A moment hierarchy for spins 5/2 on a ring of 4 linked triangles

All 12 sites have spin s = 5/2. H = Σ J Sᵢ·Sⱼ over 16 bonds:
J = 1 on 1–2, 1–3, 1–12, 2–3, 3–4, 4–5, 4–6, 5–6, 6–7, 7–8, 7–9, 8–9, 9–10, 10–11, 10–12, 11–12
It has 2.2×10⁹ states and 8 site symmetries. Enclose its ground-state energy E₀.

Bounds are rounded outwards (lower ones down, upper ones up). Gaps and percentages come from the printed bounds.

Luttinger–Tisza. As a matrix, J + diag(μ) ⪰ 0 for μ = 2 on {1,3,4,6,7,9,10,12} and 1 on {2,5,8,11}. Then H + ½Σ μSᵢ² is a sum of squares, and E₀ ≥ −½Σ μ s(s+1) = −½(8×2×8.75 + 4×1×8.75) ≥ −87.500. With s² instead, unentangled states have ⟨H⟩ ≥ −62.500.

Or split H into solvable pieces and their symmetry images, and add up the minima. S(A) sums the spins on the sites A:
  0.5 S(1,2,3)² ≥ 0.5×(1/2)×(3/2) = 0.375; likewise S(4,5,6)², S(7,8,9)² and S(10,11,12)²
  S₁·S₁₂ ≥ −(5/2)×(5/2 + 1) = −8.75; likewise S₃·S₄, S₆·S₇ and S₉·S₁₀
Subtract the squares' s(s+1) terms, 6×8.75 = 52.5. So E₀ ≥ 4×0.375 − 4×8.75 − 52.5 = −86. Luttinger–Tisza's optimum would make 0.5 S(1,2,3)² ≈ 0.00, below its minimum.

From above, couple spins of sizes a and b to c (a ⊗ b → c), step by step. In a coupled state Sᵢ acts as gᵢS(A) (projection theorem), with g = 1 at first. Joining A to B adds the energy K times the product S(A)·S(B), where K = Σ J gᵢgⱼ over the bonds between them:
  Align S(2,4) to 5: g = 1/2.
  Align S(9,11) to 5: g = 1/2.
  S(2,4) with S₃, 5 ⊗ 5/2 → 5/2: product (8.75 − 30 − 8.75)/2 = −15, K = 2×1×(1/2) = 1, energy −15; g scales by (30 − 15)/8.75 = 12/7 and −5/7.
  S(2,3,4) with S₅, 5/2 ⊗ 5/2 → 2: product (6 − 8.75 − 8.75)/2 = −5.75, K = 1×(6/7) = 6/7, energy −69/14; g scales by 1/2 and 1/2.
  S(2,3,4,5) with S₇, 2 ⊗ 5/2 → 9/2: product (24.75 − 6 − 8.75)/2 = 5, K = 0, energy 0; g scales by (6 + 5)/24.75 = 4/9 and 5/9.
  S(2,3,4,5,7) with S₆, 9/2 ⊗ 5/2 → 2: product (6 − 24.75 − 8.75)/2 = −13.75, K = 1×(4/21) + 1×(2/9) + 1×(5/9) = 61/63, energy −3355/252; g scales by (24.75 − 13.75)/6 = 11/6 and −5/6.
  S(9,11) with S₁₀, 5 ⊗ 5/2 → 5/2: product (8.75 − 30 − 8.75)/2 = −15, K = 2×1×(1/2) = 1, energy −15; g scales by (30 − 15)/8.75 = 12/7 and −5/7.
  S₁ with S₁₂, 5/2 ⊗ 5/2 → 0: product (0 − 8.75 − 8.75)/2 = −8.75, K = 1, energy −8.75.
  S(2…7) with S₈, 2 ⊗ 5/2 → 5/2: product (8.75 − 6 − 8.75)/2 = −3, K = 1×(55/54) = 55/54, energy −55/18; g scales by (6 − 3)/8.75 = 12/35 and 23/35.
  S(2…8) with S(9,10,11), 5/2 ⊗ 5/2 → 0: product (0 − 8.75 − 8.75)/2 = −8.75, K = 1×(22/63)×(6/7) + 1×(23/35)×(6/7) = 634/735, energy −317/42.
So E₀ ≤ −2×15 − 69/14 − 3355/252 − 8.75 − 55/18 − 317/42 = −2839/42, with S = 0.

Matrix-product states of spin 0 keeping 10, 30, 100 and 300 multiplets (9 s) certify E₀ ≤ −73.470, −74.335, −74.482 and −74.487. From below, minimize ⟨H⟩ over moments that obey ⟨O†O⟩ ≥ 0 for O in a growing span of operators, and two commutator conditions that any ground state meets. Quadratics are Sᵢ·Sⱼ, Sᵢ×Sⱼ and the symmetric traceless tensors SᵢᵃSⱼᵇ (also with i = j). Gaps are relative to the best trial energy, −74.487:
  the identity and the 12 spins, which is Luttinger–Tisza with the best μ (12 moments, <0.1 s): E₀ ≥ −87.500, gap 17%
  + quadratics on the 16 bonds (95 moments, <0.1 s): E₀ ≥ −76.359, gap 2.5%
  + quadratics on 32 pairs within distance 2 (210 moments, 0.1 s): E₀ ≥ −75.918, gap 1.9%
  + quadratics on all 66 pairs (321 moments, 0.3 s): E₀ ≥ −75.800, gap 1.8%
  + ⟨[H, Sᵢ·Sⱼ×Sₖ]⟩ = 0 (321 moments, 0.3 s): E₀ ≥ −75.786, gap 1.7%
  + ⟨[O†, [H, O]]⟩ ≥ 0 (321 moments, 1 s): E₀ ≥ −75.669, gap 1.6%
  + Sᵢ(Sⱼ·Sₖ) and Sᵢ·Sⱼ×Sₖ on connected sites (831 moments, 2 s): E₀ ≥ −75.110, gap 0.84%
So −6.2592 ≤ E₀/12 ≤ −6.2072. Entanglement gains at least −62.5 + 74.487 = 11.987, and the enclosure's width, 0.623, is 5.2% of that.

The quadratics gain 11.7 in reaching −75.800. That bound falls to −76.448 (6% of the gain lost) without Sᵢ·Sⱼ, falls to −85.619 (84% of the gain lost) without Sᵢ×Sⱼ and barely changes without the tensors.

Uncertified mean ⟨Sᵢ·Sⱼ⟩ in the last relaxation (trial state in brackets), for 50 of the 66 pairs:
  distance 1: −4.42 (−4.36) on 8 pairs like 1–2, −2.76 (−2.77) on 4 pairs like 1–3, −7.17 (−7.14) on 4 pairs like 1–12
  distance 2: 2.27 (2.26) on 8 pairs like 1–4, 3.34 (3.26) on 8 pairs like 1–11
  distance 3: −0.72 (0.94) on 8 pairs like 1–5, −1.35 (−3.00) on 4 pairs like 1–6
  distance 4: 1.30 (2.93) on 4 pairs like 1–7
  distance 5: −1.32 (2.07) on 2 pairs like 2–8
The pieces' gap of 15% arises as the trial state's unrounded correlations give 0.5 S(1,2,3)² ≈ 1.6 against 0.375 and S₁·S₁₂ ≈ −7.1 against −8.75.

With ⟨H⟩ at most the trial energy, quadratics and commutators certify that in any ground state ⟨Sᵢ·Sⱼ⟩, averaged over the 4 pairs like 1–3, is in [−4.59, −0.55], out of [−8.75, 6.25]. Likewise S(S+1) ≤ 9.9, so the total spin is at most 2.